Deep tunnelling of CD₃ in 5-methylcyclopenta-1,3-diene

The CD₃ group of 5-methylcyclopenta-1,3-diene (SMILES CC1C=CC=C1) turns about its C–C bond. In cm⁻¹, on 2π-periodic functions,

H = −2.84 d²/dφ² + V, V = 1436(1 − cos 3φ)/2 + 21(1 − cos 6φ)/2.

V was fitted to MP2/def2-TZVP energies along a relaxed scan, and F = 2.84 comes from the reduced moment of inertia; the rounded numbers define H.

The ground state, of energy E₀, has period 2π/3. The lowest level whose state gains a phase exp(2πi/3) over that angle lies higher by δ. Bound δ without subtracting two energies. All claims are about this model, not about experiment.

Bounds on E₀, δ and the integrals M and R are rounded outwards (lower ones down, upper ones up), but the tabulated q± and ψ± to the nearest. Ratios, percentages and bounds on δ come from the printed numbers.

Put θ = 3φ, let ψ be the ground state, and write M = ∫ψ² dθ and R = ∫ψ⁻² dθ over one period. Write the other state as fψ, with f(θ + 2π) = exp(2πi/3)f(θ). Then δ = min 25.56∫ψ²|f′|²/∫ψ²|f|². Over any period f changes by √3|f|, so by Cauchy–Schwarz 3|f|² ≤ R∫ψ²|f′|², and δ ≥ 76.68/(MR). Since 4·21 < 1436, V rises all the way from θ = 0 to π, and ψ falls. Now try f = 1 + (exp(2πi/3) − 1)t, with t(θ) = R⁻¹∫₀^θ ψ⁻². It has |f|² = 1 − 3t(1 − t), and ψ²t ≤ θ/R up to π, so ∫ψ²|f|² ≥ M − 3π²/R and δ ≤ 76.68/(MR − 3π²).

A rough E₀ is enough. With c = cos θ, exp(3.72c) has local energy 385.2905 − 622.9168c + 332.7095c² ≥ 93.7, which is Barta's lower bound. The state cos^14(θ/2) has ⟨c⟩ = 14/15 and energy 25.56·14²/108 + 1436/30 + 21·29/(15·16) ≈ 46.39 + 47.87 + 2.54. So 93.7 ≤ E₀ ≤ 96.8.

Start at the barrier top with ψ = 1, ψ′ = 0, and follow ψ″ = qψ, q = (V − E₀)/25.56, into the well. By Sturm's comparison a larger q makes ψ larger. On 6 steps of 30°, use q₊ = (max V − 93.7)/25.56 or q₋ = (min V − 96.8)/25.56, with values of ψ± at each step's end:

θ | V | q₋ | q₊ | ψ₋ | ψ₊
180° to 150° | 1436.0 to 1345.1 | 48.84 | 52.52 | 19.4 | 22.2
150° to 120° | 1345.1 to 1092.8 | 38.97 | 48.96 | 540 | 882
120° to 90° | 1092.8 to 739.0 | 25.13 | 39.09 | 8370 | 24700
90° to 60° | 739.0 to 374.8 | 10.87 | 25.25 | 58900 | 384000
60° to 30° | 374.8 to 101.4 | 0.1817 | 11.00 | 164000 | 2730000
30° to 0° | 101.4 to 0.0 | −3.787 | 0.3030 | held | 7710000

The first entries are cosh(6.988π/6) and cosh(7.247π/6). ψ₋ is held constant from the step on which it would turn down, since the true ψ keeps rising. Integrating exactly, M ≤ 2∫ψ₊² ≤ 3.25×10¹³ and R ≤ 2∫ψ₋⁻² ≤ 0.287, which already proves δ ≥ 8.22×10⁻¹² cm⁻¹. The table refines the steps, and its starred rows use 96.67 ≤ E₀ ≤ 96.672, from 15 plane waves and a Schur complement.

steps | M | R | δ | upper/lower | time
6 | [4.31×10¹⁰, 3.25×10¹³] | [0.275, 0.287] | [8.22×10⁻¹², 6.47×10⁻⁹] | 790 | 1 ms
20 | [5.55×10¹¹, 4.16×10¹²] | [0.2761, 0.2775] | [6.64×10⁻¹¹, 5.01×10⁻¹⁰] | 7.5 | 2 ms
100 | [1.22×10¹², 1.95×10¹²] | [0.27625, 0.27673] | [1.42×10⁻¹⁰, 2.28×10⁻¹⁰] | 1.61 | 8 ms
500 | [1.43×10¹², 1.68×10¹²] | [0.27630, 0.27666] | [1.64×10⁻¹⁰, 1.95×10⁻¹⁰] | 1.19 | 40 ms
2500 | [1.47×10¹², 1.63×10¹²] | [0.27631, 0.27665] | [1.70×10⁻¹⁰, 1.89×10⁻¹⁰] | 1.11 | 200 ms
2500* | [1.482×10¹², 1.506×10¹²] | [0.2766235, 0.2766299] | [1.840×10⁻¹⁰, 1.871×10⁻¹⁰] | 1.017 | 200 ms
20000* | [1.4925×10¹², 1.4956×10¹²] | [0.27662620, 0.27662718] | [1.8534×10⁻¹⁰, 1.8573×10⁻¹⁰] | 1.0021 | 1.4 s

At 2500 steps the rough E₀ accounts for 84% of ln(upper/lower). In the end E₀ is known to 0.002 cm⁻¹ and δ to 3.9×10⁻¹³, or 0.21% of itself; subtraction would need both levels to 15 digits (uncertified, it gives 1.8553×10⁻¹⁰). Half a tunnelling period of the CD₃ group in 5-methylcyclopenta-1,3-diene is about 0.090 s. Mathieu's deep-well formula 153.36·√(2/π)·s^(3/4)·exp(−4√s), with s = 1436/25.56 ≈ 56.1815 and the term 21(1 − cos 6φ)/2 ignored, gives 2.39×10⁻¹⁰, or 1.29 times the lower bound.

Gaps and ratios use the printed bounds unless stated. Intermediate decimals and uncertified values are each rounded from full precision. The final bounds are the row with 20000 steps, and the worked staircase is the first row.